Five charged spinless bosons on a sphere around a monopole

Five charged spinless bosons move on a continuous sphere of radius R = 1.5 bohr, pierced evenly by two flux quanta (all Landau levels, no Zeeman term). In units of R and ħ²/mR², and with kinetic momenta π, H = Σ½πᵢ² + ΣV over ten pairs, with V = 1.5/r along the chord r. E is the lowest level with L = 3.

Bounds are rounded outwards (lower ones down, upper ones up); a tiny safety margin can shift even round values. Gaps come from the printed numbers.

Shells l = 1, 2, 3, 4, … have energies 0.5, 2.5, 5.5, 9.5, … This symmetry first occurs in the configuration (1)⁵, and has 1, 2, 5, 3, 4, 8, 4, … multiplets at kinetic energies 2.5, 4.5, 6.5, 7.5, 8.5, 9.5, 10.5, … So r ≤ 2 gives E ≥ 2.5 + 10 × 0.75 = 10.

In Legendre polynomials 1/r = ΣPₖ and r = 4/3 − (4/5)P₁ − (4/21)P₂ − (4/45)P₃ − … By exchange symmetry and angular momentum J, that state and the first of some other symmetries have these numbers of pairs.
pair | J | ⟨1/r⟩ = ⟨P₀⟩ + ⟨P₁⟩ + … | ⟨r⟩ | L = 3 | L = 1 | L = 5 | L = 0
(1)², symmetric | 0 | 1 − 1/2 + 1/10 = 3/5 | 12/7 | 3 | 14/3 | 0 | 7/3
(1)², symmetric | 2 | 1 + 1/4 + 1/100 = 63/50 | 198/175 | 7 | 16/3 | 10 | 11/3
(1)(2), symmetric | 1 | 1 − 1/5 − 1/5 + 3/35 = 24/35 | 32/21 | 0 | 0 | 0 | 14/5
(1)(2), symmetric | 3 | 1 + 7/15 + 3/35 + 1/245 = 1144/735 | 416/441 | 0 | 0 | 0 | 6/5
For L = 3, first order is 2.5 + 1.5 × (1.8000 + 8.8200), so E ≤ 18.431. Bazley's V ≥ Π(ΠV⁻¹Π)⁻¹Π, with Π projecting on this configuration, puts 1/⟨r⟩ for ⟨1/r⟩, giving 2.5 + 1.5 × (1.7500 + 6.1869) ≈ 14.405, but the untouched levels start at 4.5, so only that much is proved.

Projecting V + c on all products under a kinetic cut leaves the others above cut − 10c. For example 1/(V + 0.6) ≈ 0.561 − 0.246P₁ − 0.0991P₂ − 0.0524P₃ − … Against Rayleigh–Ritz there, relative to the Coulomb shift 13.5:
cut | multiplets | c | lower | upper | gap | time
6.5 | 3 | 0 | 6.500 | 16.995 | 78% | 20 ms
8.5 | 11 | 0 | 8.500 | 16.437 | 59% | 50 ms
11.5 | 27 | 0 | 11.500 | 16.224 | 35% | 0.11 s
14.5 | 70 | 0 | 14.500 | 16.077 | 12% | 0.29 s
18.5 | 153 | 0.2 | 15.576 | 16.009 | 3.2% | 0.73 s
22.5 | 309 | 0.6 | 15.644 | 15.975 | 2.5% | 2.8 s
At the last cut c = 0 would give 15.614. Altogether 15.644 ≤ E ≤ 15.975. In the trial state's main configurations, the projected (and trial) state has weight 0.661 (0.601) in (1)⁵, 0.252 (0.271) in (1)⁴(2), 0.052 (0.066) in (1)³(2)², 0.011 (0.017) in (1)⁴(3) and 0.007 (0.012) in (1)³(2)(3), and its pairs average P₁ ≈ −0.119 (−0.128), P₂ ≈ −0.039 (−0.051) and P₃ ≈ −0.003 (−0.008).

The same method encloses those other symmetries' lowest levels.
symmetry | first in | first order | lowest level | against E
L = 1 | (1)⁵ | 2.5 + 1.5 × (2.8000 + 6.7200) ≈ 16.780 | [15.07, 15.53] | 0.114 to 0.905 below
L = 5 | (1)⁵ | 2.5 + 1.5 × (12.6000) ≈ 21.400 | [16.79, 17.26] | 0.815 to 1.616 above
L = 0 | (1)⁴(2) | 4.5 + 1.5 × (1.4000 + 4.6200 + 1.9200 + 1.8678) ≈ 19.212 | [17.46, 18.14] | 1.485 to 2.496 above